What an optimal T2′ certificate looks like

Example 1: dicarbon monoxide with its C1–C2 bond stretched to 1.75 Å, in aug-cc-pVDZ

Dicarbon monoxide (C₂O, SMILES [C]=C=O, with its heavy atoms numbered from the left), with its C1–C2 bond stretched from 1.32 to 1.75 Å. Its nuclei are fixed at these points, in Å:
C1 0 0 1.691
C2 0 0 −0.059
O 0 0 −1.223
We keep 14 electrons in 66 localized ROHF/aug-cc-pVDZ orbitals of the triplet, and freeze 6 core electrons. Filled in Hartree–Fock: 1 = s(C1), 2 = σ(C1–C2), 3 = σ(C2–O), 4 = πx(C2–O), 5 = πy(C2–O), 6 = sp(O). Half filled: 7 = px(C1), 8 = py(C1). Empty: 9 = σ*(C1–C2), 10 = σ*(C2–O), 11 = πx*(C2–O), 12 = πy*(C2–O). Outer (empty, and beyond the valence shells): 13–30 = s, s′, px, py, pz, px′, py′, pz′, dxy, dyz, dz², dxz, dx²−y², dxy′, dyz′, dz²′, dxz′, dx²−y²′ on C1; 31–48 = s, s′, px, py, pz, px′, py′, pz′, dxy, dyz, dz², dxz, dx²−y², dxy′, dyz′, dz²′, dxz′, dx²−y²′ on C2; 49–66 = s, s′, px, py, pz, px′, py′, pz′, dxy, dyz, dz², dxz, dx²−y², dxy′, dyz′, dz²′, dxz′, dx²−y²′ on O.

H is the Hamiltonian in these orbitals, defined by its integrals rounded to doubles, and E₀ is its lowest triplet energy, in this finite basis and not the continuum. Energies are in millihartree, measured from the Hartree–Fock energy, rounded to −150.43781 hartree. Hartree–Fock means the solution that our iterations reach, which need not be the lowest. Bounds are proved, rounding errors included, and other numbers are only computed. The bounds are rounded outwards, and the windows between them come from the printed numbers. A solve can stop short of its optimum, usually by under 0.1 millihartree, so two solves of the same program can differ slightly.

A lower bound L comes from a semidefinite program that writes H − L as a sum of squares, plus terms that vanish at this electron number and spin. The P, Q and G conditions supply the squares O†O in which O is a sum of terms a_p a_q (P), of terms a†_p a†_q (Q), or of terms a†_p a_q and a constant (G). The T2′ condition supplies (C + u)†(C + u) + (C + v)(C + v)†, whose three-body parts cancel. Here C is a sum of cubic terms a†_p a_q a_r, and u and v are sums of single annihilators. We take the state with S_z = S, and use the terms of T2′ that change S_z by ½. The dual program minimizes the energy over one- and two-electron density matrices that give the vanishing terms a zero mean and no allowed square a negative one. No real state need have these relaxed density matrices. A square's mean is a quadratic form in its coefficients, so each condition says that this form's matrix has no negative eigenvalue. To write it, we normal-order the terms with respect to Hartree–Fock, and count distinct products of spin-orbital operators as orthonormal.

An upper bound comes from a trial state, for which we try two or more choices of orbitals and starting point, suggested by a rough solve with T2′, and keep the most promising. Apart from the bound, we compute the state's second-order perturbation correction, from a random sample of its terms if there are too many to sum. After the rough solve, each solve starts near the trial state's density matrices or from an earlier solution, so a relaxed value that hardly affects the lower bound can stay too close to the trial state's.

A selected-CI trial state of about 1 million determinants in localized orbitals gives E₀ ≤ −419.6, and second-order perturbation theory would lower its energy by 21.8. P, Q and G give E₀ ≥ −560.2, so the window between the bounds is 140.6 wide. Adding T2′ gives E₀ ≥ −446.6, a window of 27.0.

Where the energy is. The pair energy of two occupied orbitals is the mean of the terms of H that move an electron from each into the empty orbitals.
pair (a selection) | in the trial state | relaxed, with P, Q and G | relaxed, with T2′ too
1,1: s(C1), s(C1) | −15.4 | −20.3 | −16.6
1,8: s(C1), py(C1) | −10.6 | −12.8 | −11.8
2,2: σ(C1–C2), σ(C1–C2) | −22.3 | −32.0 | −23.8
2,5: σ(C1–C2), πy(C2–O) | −8.8 | −12.5 | −10.0
2,7: σ(C1–C2), px(C1) | −11.0 | −15.3 | −12.5
3,3: σ(C2–O), σ(C2–O) | −14.8 | −25.8 | −15.9
3,4: σ(C2–O), πx(C2–O) | −24.5 | −33.3 | −26.6
4,4: πx(C2–O), πx(C2–O) | −22.7 | −29.2 | −23.7
4,5: πx(C2–O), πy(C2–O) | −38.3 | −45.6 | −40.5
5,6: πy(C2–O), sp(O) | −22.0 | −28.7 | −24.5
6,6: sp(O), sp(O) | −18.5 | −29.6 | −20.2
7,8: px(C1), py(C1) | −7.9 | −10.7 | −8.6

Where the slack is. The certificate isn't unique, since a conserved quantity such as N̂ times an annihilator can be moved between C and u and v. We move all of those out of C, which makes its coefficients traceless. A block's weight is the sum of its squared coefficients, its rank counts its orthogonal squares that weigh over 1 millihartree, and its slack is the mean of its squares in the trial state. The slacks add up to the window, apart from rounding. With T2′, the ranks can depend on how many squares our solver starts with, and need not be what the optimum requires. With P, Q and G alone:
block | rank | weight | slack
same-spin P | 3143 | 230000 | 10.95
opposite-spin P | 3327 | 280000 | 26.75
same-spin Q | 3 | 110 | 0.69
opposite-spin Q | 18 | 1400 | 6.09
spin-conserving G | 736 | 120000 | 80.55
spin-flip G | 560 | 35000 | 15.45
With T2′:
block | rank | weight | slack
same-spin P | 1557 | 65000 | 0.07
opposite-spin P | 1252 | 77000 | 0.60
same-spin Q | 0 | under 1 | 0.00
opposite-spin Q | 1 | 43 | 0.02
spin-conserving G | 142 | 6900 | 1.94
spin-flip G | 159 | 2400 | 0.02
T2′ | 170 | 150000 | 24.18

Dressed annihilators. The Hartree–Fock state is annihilated by a_s if s is empty and by a†_s if s is filled. So call a_s the leading term of s, in u if s is empty and in v if it is filled. Let Z be the Gram matrix of the T2′ squares' coefficients, and let W be its block on the leading terms. Column s of Z W⁻¹ defines a square τ_s with the coefficient 1 on the leading term of s and 0 on the other leading terms. With no repulsion, W could be f − μ on the empty orbitals and μ − f on the filled ones, for the Fock matrix f and a Fermi level μ. The table compares them, for the valence orbitals and one outer orbital of each type. It then gives, in thousandths, the trial state's mean of the leading term's square alone (n_s or 1 − n_s, for one spin), its mean of τ_s, and the mean of τ_s at the relaxed density matrices of P, Q and G, where a negative value is a violation. We start the solver with each W_ss near |f_ss − μ|. We stop it once the bound has settled, so a W_ss that hardly affects the bound can still be well off its optimal value.
orbital (a selection) | f_ss | W_ss | leading term alone | τ_s | τ_s, relaxed
1↑ s(C1) | −736 | 355 | 21.9 | 1.56 | −13.3
1↓ s(C1) | −547 | 114 | 37.4 | 3.85 | 24.9
2↑ σ(C1–C2) | −777 | 370 | 30.3 | 2.05 | −22.3
2↓ σ(C1–C2) | −733 | 264 | 33.1 | 3.14 | −12.2
3↑ σ(C2–O) | −1410 | 895 | 12.1 | 0.99 | −9.8
3↓ σ(C2–O) | −1407 | 808 | 11.8 | 1.00 | −8.9
4↑ πx(C2–O) | −676 | 287 | 30.1 | 1.95 | −17.1
4↓ πx(C2–O) | −661 | 193 | 35.3 | 2.72 | −18.0
5↑ πy(C2–O) | −676 | 287 | 30.1 | 1.95 | −17.1
5↓ πy(C2–O) | −661 | 193 | 35.3 | 2.73 | −18.0
6↑ sp(O) | −944 | 480 | 12.7 | 1.42 | −9.8
6↓ sp(O) | −937 | 384 | 13.1 | 1.45 | −7.8
7↑ px(C1) | −406 | 67 | 33.8 | 4.59 | −2.9
7↓ px(C1) | 118 | 54 | 13.2 | 2.12 | 3.6
8↑ py(C1) | −406 | 67 | 33.8 | 4.60 | −2.9
8↓ py(C1) | 118 | 55 | 13.2 | 2.18 | 3.7
9↑ σ*(C1–C2) | 294 | 181 | 27.4 | 2.38 | −12.0
9↓ σ*(C1–C2) | 349 | 307 | 26.2 | 1.45 | −11.3
10↑ σ*(C2–O) | 853 | 671 | 11.6 | 0.98 | −5.7
10↓ σ*(C2–O) | 858 | 741 | 11.7 | 0.81 | −5.6
11↑ πx*(C2–O) | 146 | 71 | 46.2 | 5.19 | −28.8
11↓ πx*(C2–O) | 205 | 145 | 27.3 | 2.02 | −6.6
12↑ πy*(C2–O) | 146 | 71 | 46.2 | 5.15 | −28.8
12↓ πy*(C2–O) | 205 | 145 | 27.3 | 2.01 | −6.6
13↑ outer s(C1) | 797 | 686 | 2.8 | 0.37 | 0.1
15↑ outer px(C1) | 715 | 594 | 4.0 | 0.36 | −0.3
21↑ outer dxy(C1) | 1120 | 994 | 5.1 | 0.21 | −1.3
49↑ outer s(O) | 1960 | 1753 | 2.4 | 0.27 | −0.1
51↑ outer px(O) | 858 | 740 | 2.6 | 0.32 | −0.1
57↑ outer dxy(O) | 1999 | 1805 | 2.4 | 0.19 | −1.3

Off the diagonal, for spin up:
orbitals (a selection) | f_st | W_st
3,6 (occupied) | −276 | 232
1,2 (occupied) | −184 | 140
2,3 (occupied) | −101 | 83
2,6 (occupied) | 25 | −21
61,66 (empty) | −1222 | −1115
59,64 (empty) | −1115 | −1016
58,63 (empty) | −1080 | −987
49,50 (empty) | −1008 | −926

Double excitations. If the state has the amplitude t on the excitation i↑ j↓ → a↑ b↓, then to first order τ_a needs the term −t a†_b↓ a_j↓ a_i↑ and τ_i the term t a†_j↓ a_b↓ a_a↑, in order to vanish on it. First-order perturbation theory with the diagonal of f gives t = −(ai|bj)/Δ, where Δ = f_aa + f_bb − f_ii − f_jj. The trial state's counterpart is ⟨a†_a↑ a†_b↓ a_j↓ a_i↑⟩.
i,j → a,b (a selection) | (ai|bj) | Δ | first-order t | trial state | coefficient in τ_a | in τ_i
1,1 → 9,9: s(C1), s(C1) → σ*(C1–C2), σ*(C1–C2) | 84 | 1926 | −0.044 | −0.063 | 0.064 | −0.082
1,1 → 12,8: s(C1), s(C1) → πy*(C2–O), py(C1) | −36 | 1547 | 0.023 | 0.041 | −0.063 | 0.042
1,1 → 13,13: s(C1), s(C1) → outer s(C1), outer s(C1) | 50 | 2920 | −0.017 | −0.018 | 0.017 | −0.013
1,1 → 16,8: s(C1), s(C1) → outer py(C1), py(C1) | −26 | 2116 | 0.012 | 0.017 | −0.021 | 0.019
2,2 → 9,9: σ(C1–C2), σ(C1–C2) → σ*(C1–C2), σ*(C1–C2) | 107 | 2153 | −0.050 | −0.061 | 0.077 | −0.064
2,2 → 11,11: σ(C1–C2), σ(C1–C2) → πx*(C2–O), πx*(C2–O) | 55 | 1861 | −0.030 | −0.038 | 0.071 | −0.049
2,4 → 9,11: σ(C1–C2), πx(C2–O) → σ*(C1–C2), πx*(C2–O) | −30 | 1937 | 0.015 | 0.019 | −0.021 | 0.013
3,3 → 10,10: σ(C2–O), σ(C2–O) → σ*(C2–O), σ*(C2–O) | 168 | 4528 | −0.037 | −0.040 | 0.040 | −0.040
3,5 → 10,12: σ(C2–O), πy(C2–O) → σ*(C2–O), πy*(C2–O) | 110 | 3129 | −0.035 | −0.035 | 0.035 | −0.035
4,3 → 11,10: πx(C2–O), σ(C2–O) → πx*(C2–O), σ*(C2–O) | 110 | 3087 | −0.036 | −0.033 | 0.037 | −0.040
4,4 → 11,7: πx(C2–O), πx(C2–O) → πx*(C2–O), px(C1) | 38 | 1601 | −0.024 | −0.030 | 0.023 | −0.039
4,4 → 11,11: πx(C2–O), πx(C2–O) → πx*(C2–O), πx*(C2–O) | 125 | 1688 | −0.074 | −0.083 | 0.085 | −0.097
4,5 → 11,8: πx(C2–O), πy(C2–O) → πx*(C2–O), py(C1) | 32 | 1601 | −0.020 | −0.021 | 0.021 | −0.028
4,5 → 11,12: πx(C2–O), πy(C2–O) → πx*(C2–O), πy*(C2–O) | 101 | 1688 | −0.060 | −0.055 | 0.066 | −0.069
6,6 → 11,11: sp(O), sp(O) → πx*(C2–O), πx*(C2–O) | 37 | 2232 | −0.017 | −0.017 | 0.022 | −0.027
7,1 → 15,13: px(C1), s(C1) → outer px(C1), outer s(C1) | 56 | 2508 | −0.022 | −0.022 | 0.028 | −0.012
7,1 → 21,8: px(C1), s(C1) → outer dxy(C1), py(C1) | 69 | 2191 | −0.031 | −0.038 | 0.045 | −0.023
7,1 → 24,9: px(C1), s(C1) → outer dxz(C1), σ*(C1–C2) | −60 | 2497 | 0.024 | 0.028 | −0.034 | 0.044
7,1 → 25,7: px(C1), s(C1) → outer dx²−y²(C1), px(C1) | 69 | 2191 | −0.031 | −0.038 | 0.045 | −0.023
7,2 → 11,9: px(C1), σ(C1–C2) → πx*(C2–O), σ*(C1–C2) | −56 | 1634 | 0.034 | 0.059 | −0.059 | 0.057
8,5 → 12,8: py(C1), πy(C2–O) → πy*(C2–O), py(C1) | −8 | 1331 | 0.006 | 0.018 | −0.004 | 0.004

Other terms. These are the largest coefficients of a†_p↓ a_q↓ a_r↑ in some of the τ_s for spin up. Before each we give the integral (sr|pq), to which its product with a†_s contributes.

τ_6, led by sp(O):
p,q,r | (sr|pq) | coefficient
6,6,6: sp(O), sp(O), sp(O) | 897 | −0.17
59,59,6: outer dz²(O), outer dz²(O), sp(O) | 716 | −0.11
58,58,6: outer dyz(O), outer dyz(O), sp(O) | 689 | −0.09
60,60,6: outer dxz(O), outer dxz(O), sp(O) | 689 | −0.09
64,64,6: outer dz²′(O), outer dz²′(O), sp(O) | 571 | −0.09
11,60,6: πx*(C2–O), outer dxz(O), sp(O) | 76 | −0.09
12,58,6: πy*(C2–O), outer dyz(O), sp(O) | 76 | −0.09
10,59,6: σ*(C2–O), outer dz²(O), sp(O) | 69 | −0.08

τ_8, led by py(C1):
p,q,r | (sr|pq) | coefficient
8,8,8: py(C1), py(C1), py(C1) | 501 | −0.36
22,8,22: outer dyz(C1), py(C1), outer dyz(C1) | 64 | −0.34
16,16,8: outer py(C1), outer py(C1), py(C1) | 422 | −0.33
25,25,8: outer dx²−y²(C1), outer dx²−y²(C1), py(C1) | 473 | −0.31
21,21,8: outer dxy(C1), outer dxy(C1), py(C1) | 473 | −0.31
1,1,12: s(C1), s(C1), πy*(C2–O) | −99 | 0.31
8,8,12: py(C1), py(C1), πy*(C2–O) | −78 | 0.27
25,25,12: outer dx²−y²(C1), outer dx²−y²(C1), πy*(C2–O) | −80 | 0.27

How the squares rebuild H. The term a†_s↑ a†_p↓ a_q↓ a_r↑ has the coefficient (sr|pq) in H. The T2′ squares supply it through products of a cubic term with a single operator from u or v, which can carry any of the four indices, and through products of two cubic terms. Up to rounding, the parts in each row add up to the integral.
integral (a selection) | value | single s | single r | single p | single q | two cubic terms | P | Q and G
(1,8|1,8) | 94 | 43 | 2 | 11 | 11 | 11 | 4 | 11
(1,9|23,9) | 73 | 16 | 5 | 4 | −7 | 42 | −2 | 13
(3,4|3,4) | 89 | 29 | 7 | 27 | 8 | 8 | 1 | 9
(3,4|61,4) | 61 | 4 | 4 | 31 | 3 | 6 | 0 | 14
(3,10|3,10) | 168 | 35 | 32 | 31 | 34 | 21 | 2 | 12
(4,6|4,6) | 69 | 5 | 27 | 3 | 24 | 2 | 1 | 7
(5,12|5,12) | 125 | 29 | 8 | 21 | 14 | 42 | 2 | 8
(8,16|8,16) | 84 | 2 | 28 | 0 | 30 | 10 | 11 | 3
(9,23|9,23) | 86 | 0 | 16 | −1 | 22 | 11 | 34 | 3
(51,54|51,54) | 91 | −2 | 3 | −2 | −2 | 48 | 43 | 2

Example 2: triplet cyanocarbene with its N–C2–C3 angle at 80°, in cc-pVDZ

The definitions and methods carry over from above, with every symbol now referring to this example.

Triplet cyanocarbene (C₂HN, SMILES N#C[CH], with its heavy atoms numbered from the left), with its N–C2–C3 angle set to 80°. Its nuclei are fixed at these points, in Å:
N 0.44 0.725 0
C2 −0.659 0.248 0
C3 0.042 −0.813 0
H 0.621 −1.689 0
We keep 14 electrons in 44 localized ROHF/cc-pVDZ orbitals of the triplet, and freeze 6 core electrons. Filled in Hartree–Fock: 1 = sp(N), 2 = σ(N–C2), 3 = σ(N–C2–C3), 4 = πz(N–C2–C3), 5 = σ(C2–C3), 6 = σ(C3–H). Half filled: 7 = σ*(N–C2–C3), 8 = pz(N) − pz(C3). Empty: 9 = σ*(N–C2), 10 = πz*(N–C2–C3), 11 = sp(N) − sp(C3), 12 = σ*(C2–C3), 13 = σ*(C3–H). Outer (empty, and beyond the valence shells): 14–22 = s, px, py, pz, dxy, dyz, dz², dxz, dx²−y² on N; 23–31 = s, px, py, pz, dxy, dyz, dz², dxz, dx²−y² on C2; 32–40 = s, px, py, pz, dxy, dyz, dz², dxz, dx²−y² on C3; 41–44 = s, px, py, pz on H.

Energies are in millihartree, measured from the Hartree–Fock energy, rounded to −130.54092 hartree.

A selected-CI trial state of about 1.6 million determinants in localized orbitals gives E₀ ≤ −399.0, and second-order perturbation theory would lower its energy by 14.9. P, Q and G give E₀ ≥ −544.1, so the window between the bounds is 145.1 wide. Adding T2′ gives E₀ ≥ −421.6, a window of 22.6.

Where the energy is.
pair (a selection) | in the trial state | relaxed, with P, Q and G | relaxed, with T2′ too
1,1: sp(N), sp(N) | −19.0 | −27.9 | −20.4
2,2: σ(N–C2), σ(N–C2) | −13.6 | −23.6 | −14.7
2,4: σ(N–C2), πz(N–C2–C3) | −16.2 | −22.9 | −17.6
3,3: σ(N–C2–C3), σ(N–C2–C3) | −16.1 | −24.5 | −17.0
3,4: σ(N–C2–C3), πz(N–C2–C3) | −13.6 | −18.4 | −15.1
4,4: πz(N–C2–C3), πz(N–C2–C3) | −13.9 | −19.2 | −14.6
5,5: σ(C2–C3), σ(C2–C3) | −13.9 | −23.3 | −15.1
6,6: σ(C3–H), σ(C3–H) | −23.5 | −31.5 | −25.0

Where the slack is. With P, Q and G alone:
block | rank | weight | slack
same-spin P | 1204 | 97000 | 12.22
opposite-spin P | 1324 | 120000 | 27.24
same-spin Q | 2 | 33 | 0.22
opposite-spin Q | 16 | 1400 | 6.09
spin-conserving G | 446 | 87000 | 82.78
spin-flip G | 328 | 24000 | 16.44
With T2′:
block | rank | weight | slack
same-spin P | 413 | 13000 | 0.02
opposite-spin P | 320 | 22000 | 0.37
same-spin Q | 0 | under 1 | 0.00
opposite-spin Q | 1 | 34 | 0.02
spin-conserving G | 31 | 5500 | 2.72
spin-flip G | 20 | 110 | 0.00
T2′ | 104 | 110000 | 19.41

Dressed annihilators.
orbital (a selection) | f_ss | W_ss | leading term alone | τ_s | τ_s, relaxed
1↑ sp(N) | −687 | 368 | 15.4 | 1.30 | −8.4
1↓ sp(N) | −636 | 166 | 17.8 | 1.90 | 16.1
2↑ σ(N–C2) | −1062 | 698 | 13.2 | 0.95 | −11.1
2↓ σ(N–C2) | −1002 | 509 | 17.2 | 1.28 | −11.7
3↑ σ(N–C2–C3) | −851 | 539 | 23.0 | 1.29 | −18.1
3↓ σ(N–C2–C3) | −766 | 347 | 34.0 | 2.03 | −18.7
4↑ πz(N–C2–C3) | −625 | 350 | 25.9 | 1.29 | −18.8
4↓ πz(N–C2–C3) | −512 | 146 | 50.8 | 2.29 | −27.5
5↑ σ(C2–C3) | −911 | 572 | 14.8 | 1.09 | −12.4
5↓ σ(C2–C3) | −819 | 367 | 22.3 | 1.66 | −11.2
6↑ σ(C3–H) | −818 | 523 | 15.4 | 1.02 | −10.1
6↓ σ(C3–H) | −765 | 334 | 18.6 | 1.17 | −10.7
7↑ σ*(N–C2–C3) | −395 | 130 | 26.8 | 1.99 | −2.7
7↓ σ*(N–C2–C3) | 81 | 52 | 22.0 | 2.17 | −5.1
8↑ pz(N) − pz(C3) | −341 | 91 | 32.4 | 2.08 | 17.3
8↓ pz(N) − pz(C3) | 128 | 91 | 28.4 | 1.61 | −9.8
9↑ σ*(N–C2) | 963 | 696 | 11.5 | 0.65 | −7.2
9↓ σ*(N–C2) | 1008 | 863 | 9.1 | 0.47 | −4.1
10↑ πz*(N–C2–C3) | 244 | 68 | 40.5 | 3.28 | −13.3
10↓ πz*(N–C2–C3) | 341 | 262 | 21.8 | 0.97 | −8.4
11↑ sp(N) − sp(C3) | 328 | 109 | 29.9 | 2.79 | −8.2
11↓ sp(N) − sp(C3) | 398 | 307 | 20.9 | 1.09 | −9.5
12↑ σ*(C2–C3) | 874 | 622 | 13.0 | 0.83 | −7.8
12↓ σ*(C2–C3) | 941 | 797 | 8.4 | 0.49 | −3.5
13↑ σ*(C3–H) | 622 | 402 | 10.3 | 0.87 | −1.1
13↓ σ*(C3–H) | 651 | 566 | 9.1 | 0.50 | −1.7
14↑ outer s(N) | 1790 | 1524 | 2.7 | 0.17 | −0.5
15↑ outer px(N) | 1084 | 881 | 3.0 | 0.26 | −0.3
18↑ outer dxy(N) | 2467 | 2152 | 2.0 | 0.17 | −1.3
23↑ outer s(C2) | 1166 | 968 | 2.7 | 0.24 | −0.3
24↑ outer px(C2) | 610 | 489 | 2.4 | 0.30 | 0.0
27↑ outer dxy(C2) | 2142 | 1863 | 1.6 | 0.16 | −1.0
41↑ outer s(H) | 502 | 334 | 0.8 | 0.50 | 0.7
42↑ outer px(H) | 2021 | 1727 | 0.7 | 0.07 | −0.2

Off the diagonal, for spin up:
orbitals (a selection) | f_st | W_st
2,3 (occupied) | −246 | 206
3,5 (occupied) | −202 | 172
1,2 (occupied) | −164 | 140
2,5 (occupied) | −154 | 131
36,38 (empty) | 446 | 418
40,42 (empty) | −398 | −380
36,43 (empty) | 396 | 389
21,30 (empty) | 384 | 357

Double excitations.
i,j → a,b (a selection) | (ai|bj) | Δ | first-order t | trial state | coefficient in τ_a | in τ_i
1,1 → 11,11: sp(N), sp(N) → [sp(N) − sp(C3)], [sp(N) − sp(C3)] | 48 | 2049 | −0.023 | −0.030 | 0.037 | −0.043
2,2 → 9,9: σ(N–C2), σ(N–C2) → σ*(N–C2), σ*(N–C2) | 138 | 4035 | −0.034 | −0.038 | 0.041 | −0.035
2,4 → 9,10: σ(N–C2), πz(N–C2–C3) → σ*(N–C2), πz*(N–C2–C3) | 83 | 2878 | −0.029 | −0.028 | 0.033 | −0.027
3,3 → 11,11: σ(N–C2–C3), σ(N–C2–C3) → [sp(N) − sp(C3)], [sp(N) − sp(C3)] | 131 | 2343 | −0.056 | −0.067 | 0.088 | −0.068
3,4 → 11,8: σ(N–C2–C3), πz(N–C2–C3) → [sp(N) − sp(C3)], [pz(N) − pz(C3)] | 89 | 1819 | −0.049 | −0.051 | 0.071 | −0.059
4,2 → 10,9: πz(N–C2–C3), σ(N–C2) → πz*(N–C2–C3), σ*(N–C2) | 83 | 2879 | −0.029 | −0.028 | 0.041 | −0.030
4,3 → 10,7: πz(N–C2–C3), σ(N–C2–C3) → πz*(N–C2–C3), σ*(N–C2–C3) | −64 | 1716 | 0.037 | 0.048 | −0.075 | 0.054
4,4 → 10,10: πz(N–C2–C3), πz(N–C2–C3) → πz*(N–C2–C3), πz*(N–C2–C3) | 104 | 1722 | −0.060 | −0.075 | 0.105 | −0.070
4,5 → 10,7: πz(N–C2–C3), σ(C2–C3) → πz*(N–C2–C3), σ*(N–C2–C3) | 31 | 1769 | −0.018 | −0.027 | 0.036 | −0.030
5,5 → 12,7: σ(C2–C3), σ(C2–C3) → σ*(C2–C3), σ*(N–C2–C3) | −53 | 2685 | 0.020 | 0.026 | −0.028 | 0.027
5,5 → 12,12: σ(C2–C3), σ(C2–C3) → σ*(C2–C3), σ*(C2–C3) | 119 | 3545 | −0.034 | −0.041 | 0.045 | −0.037
6,6 → 13,13: σ(C3–H), σ(C3–H) → σ*(C3–H), σ*(C3–H) | 152 | 2856 | −0.053 | −0.069 | 0.067 | −0.058
7,3 → 11,11: σ*(N–C2–C3), σ(N–C2–C3) → [sp(N) − sp(C3)], [sp(N) − sp(C3)] | −65 | 1887 | 0.034 | 0.047 | −0.064 | 0.050
7,4 → 10,7: σ*(N–C2–C3), πz(N–C2–C3) → πz*(N–C2–C3), σ*(N–C2–C3) | −10 | 1232 | 0.008 | 0.026 | −0.024 | 0.018
7,4 → 11,8: σ*(N–C2–C3), πz(N–C2–C3) → [sp(N) − sp(C3)], [pz(N) − pz(C3)] | −51 | 1363 | 0.037 | 0.044 | −0.062 | 0.053
8,3 → 10,11: [pz(N) − pz(C3)], σ(N–C2–C3) → πz*(N–C2–C3), [sp(N) − sp(C3)] | 70 | 1749 | −0.040 | −0.043 | 0.056 | −0.040
8,4 → 10,8: [pz(N) − pz(C3)], πz(N–C2–C3) → πz*(N–C2–C3), [pz(N) − pz(C3)] | 74 | 1225 | −0.060 | −0.094 | 0.108 | −0.084

Other terms.

τ_4, led by πz(N–C2–C3):
p,q,r | (sr|pq) | coefficient
20,20,8: outer dz²(N), outer dz²(N), [pz(N) − pz(C3)] | 142 | −0.09
29,29,10: outer dz²(C2), outer dz²(C2), πz*(N–C2–C3) | −111 | 0.09
21,21,8: outer dxz(N), outer dxz(N), [pz(N) − pz(C3)] | 139 | −0.09
26,26,10: outer pz(C2), outer pz(C2), πz*(N–C2–C3) | −79 | 0.09
17,17,8: outer pz(N), outer pz(N), [pz(N) − pz(C3)] | 108 | −0.08
1,1,8: sp(N), sp(N), [pz(N) − pz(C3)] | 135 | −0.08
1,1,10: sp(N), sp(N), πz*(N–C2–C3) | 104 | −0.08
28,28,10: outer dyz(C2), outer dyz(C2), πz*(N–C2–C3) | −102 | 0.08

τ_6, led by σ(C3–H):
p,q,r | (sr|pq) | coefficient
43,43,6: outer py(H), outer py(H), σ(C3–H) | 647 | −0.16
42,42,6: outer px(H), outer px(H), σ(C3–H) | 638 | −0.15
13,13,6: σ*(C3–H), σ*(C3–H), σ(C3–H) | 661 | −0.15
41,13,13: outer s(H), σ*(C3–H), σ*(C3–H) | −27 | 0.15
44,44,6: outer pz(H), outer pz(H), σ(C3–H) | 630 | −0.14
44,44,13: outer pz(H), outer pz(H), σ*(C3–H) | −114 | 0.13
41,13,41: outer s(H), σ*(C3–H), outer s(H) | −42 | 0.13
42,42,13: outer px(H), outer px(H), σ*(C3–H) | −109 | 0.12

τ_7, led by σ*(N–C2–C3):
p,q,r | (sr|pq) | coefficient
24,24,7: outer px(C2), outer px(C2), σ*(N–C2–C3) | 352 | −0.14
6,6,11: σ(C3–H), σ(C3–H), [sp(N) − sp(C3)] | 77 | −0.13
13,13,11: σ*(C3–H), σ*(C3–H), [sp(N) − sp(C3)] | 70 | −0.13
1,1,11: sp(N), sp(N), [sp(N) − sp(C3)] | −94 | 0.13
41,6,42: outer s(H), σ(C3–H), outer px(H) | 5 | −0.12
23,7,23: outer s(C2), σ*(N–C2–C3), outer s(C2) | 42 | −0.12
30,7,30: outer dxz(C2), σ*(N–C2–C3), outer dxz(C2) | 45 | −0.12
42,42,11: outer px(H), outer px(H), [sp(N) − sp(C3)] | 58 | −0.11

τ_11, led by sp(N) − sp(C3):
p,q,r | (sr|pq) | coefficient
1,1,7: sp(N), sp(N), σ*(N–C2–C3) | −94 | −0.15
11,11,11: [sp(N) − sp(C3)], [sp(N) − sp(C3)], [sp(N) − sp(C3)] | 593 | 0.14
6,6,7: σ(C3–H), σ(C3–H), σ*(N–C2–C3) | 77 | 0.13
13,13,7: σ*(C3–H), σ*(C3–H), σ*(N–C2–C3) | 70 | 0.12
1,1,3: sp(N), sp(N), σ(N–C2–C3) | 141 | 0.11
19,11,19: outer dyz(N), [sp(N) − sp(C3)], outer dyz(N) | 42 | 0.11
44,44,7: outer pz(H), outer pz(H), σ*(N–C2–C3) | 52 | 0.10
18,18,7: outer dxy(N), outer dxy(N), σ*(N–C2–C3) | −86 | −0.10

How the squares rebuild H.
integral (a selection) | value | single s | single r | single p | single q | two cubic terms | P | Q and G
(2,9|2,9) | 138 | 25 | 31 | 18 | 37 | 7 | 3 | 18
(3,7|3,7) | 74 | 20 | 3 | 13 | 7 | 21 | 1 | 9
(3,11|4,8) | 89 | 27 | 7 | 9 | 6 | 25 | 0 | 14
(3,11|8,10) | 70 | 24 | 6 | 0 | 11 | 20 | 0 | 9
(4,8|4,8) | 101 | 24 | 3 | 16 | 12 | 34 | 1 | 11
(6,13|6,13) | 152 | 30 | 30 | 19 | 40 | 10 | 13 | 10
(13,43|13,43) | 101 | −2 | 43 | −2 | 41 | −3 | 25 | −1
(23,26|23,26) | 89 | 3 | 1 | 4 | 3 | 9 | 62 | 6